Spectral gap of a quantum graph with ten vertices and 15 wires

The wires are AB, AC, AD, AE, AF, BC, BE, BH, CD, DI, EF, FG, FH, GH, GJ of length 1. The Hamiltonian is −d²/dx², with ψ continuous and outgoing slopes that add up to zero at each vertex, so λ₁ = 0. Bound the gap λ₂. Does deleting a wire raise it or lower it?

Bounds are rounded outwards (lower ones down, upper ones up). Percentages and ratios come from the printed bounds.

Cutting DI or GJ disconnects the graph, so rearrangement compares it only with an interval of the same length 15 (Nicaise): λ₂ ≥ π²/225 ≥ 0.0438.

From above, take ψ linear on each wire, with A = −2, B = −1, C = −4, D = −6, E = 0, F = 3, G = 7, H = 4, I = −8, J = 9.

wire | ℓ | ∫ψ′² | ∫ψ | ∫ψ²
AB | 1 | 1 | −3/2 | 7/3
AC | 1 | 4 | −3 | 28/3
AD | 1 | 16 | −4 | 52/3
AE | 1 | 4 | −1 | 4/3
AF | 1 | 25 | 1/2 | 7/3
BC | 1 | 9 | −5/2 | 7
BE | 1 | 1 | −1/2 | 1/3
BH | 1 | 25 | 3/2 | 13/3
CD | 1 | 4 | −5 | 76/3
DI | 1 | 4 | −7 | 148/3
EF | 1 | 9 | 3/2 | 3
FG | 1 | 16 | 5 | 79/3
FH | 1 | 1 | 7/2 | 37/3
GH | 1 | 9 | 11/2 | 31
GJ | 1 | 4 | 8 | 193/3
all | 15 | 132 | 1 | 256

With its mean removed, λ₂ ≤ 132/(256 − 1²/15) = 180/349 ≤ 0.5158.

On all such functions, ∫ψ′² − 0.51∫ψ² has the diagonal (4.15, 3.32, 2.49, 2.49, 2.49, 3.32, 2.49, 2.49, 0.83, 0.83) and the off-diagonals −1.085 for ℓ = 1. Of its pivots 4.15, 3.04, 1.59, 0.771, −0.979, 10.7, 2.38, 3.28, 0.358, 0.012, one is negative, so these functions' gap exceeds 0.51. The rest of a general ψ vanishes at the vertices, adds its energy without a cross term, and costs at least π². By Cauchy–Schwarz, 1/λ₂ ≤ 1/0.51 + 1/π², so λ₂ ≥ 0.4849. Dividing the wires into equal elements, the same two arguments give:

length | nodes | lower | upper | width/upper | time
1 | 10 | 0.488 | 0.514 | 5.1% | 2 ms
1/2 | 25 | 0.4921 | 0.4984 | 1.3% | 2 ms
1/4 | 55 | 0.4929 | 0.4945 | 0.32% | 5 ms
1/8 | 115 | 0.49316 | 0.49355 | 0.079% | 9 ms

On a wire of length ℓ, a solution of energy k² is fixed by its end values, which allows an exact count. The number of levels below k² is Σ⌊kℓ/π⌋ plus the number of negative Gaussian pivots of the vertex matrix with diagonal Σ cot kℓ and off-diagonals −1/sin kℓ.

Here every kℓ is below π, so only the pivots count.

k | pivots, A to J | count
0.7023 | 5.91, 4.32, 2.26, 1.08, −1.52, 14.6, 3.38, 4.62, 0.503, 1.6×10⁻⁵ | 1
0.70231 | 5.91, 4.32, 2.26, 1.08, −1.52, 14.6, 3.38, 4.62, 0.503, −5.3×10⁻⁵ | 2

The count alone gives 0.493225 ≤ λ₂ ≤ 0.493240, and its lower bound is 11 times the first one.

Deleting a wire removes both a connection and some length. The same count is repeated for each wire that lies on a loop.

deleted | trial ψ at its vertices | new λ₂ ≥ | new λ₂ ≤ | change of midpoint
AF | −2, 3 | 0.36088 | 0.36089 | −27%
BH | −1, 4 | 0.34769 | 0.34770 | −30%
AD | −2, −6 | 0.37936 | 0.37937 | −23%
FG | 3, 7 | 0.39003 | 0.39004 | −21%
BC | −1, −4 | 0.42497 | 0.42498 | −14%
EF | 0, 3 | 0.43463 | 0.43464 | −12%
GH | 7, 4 | 0.45118 | 0.45120 | −8.5%
AC | −2, −4 | 0.49003 | 0.49004 | −0.65%
AE | −2, 0 | 0.46318 | 0.46319 | −6.1%
CD | −4, −6 | 0.48181 | 0.48182 | −2.3%
AB | −2, −1 | 0.48402 | 0.48403 | −1.9%
BE | −1, 0 | 0.48944 | 0.48946 | −0.77%
FH | 3, 4 | 0.50691 | 0.50692 | +2.8%

Among these, the largest rise is 2.8%, for FH, and the largest fall is 30%, for BH.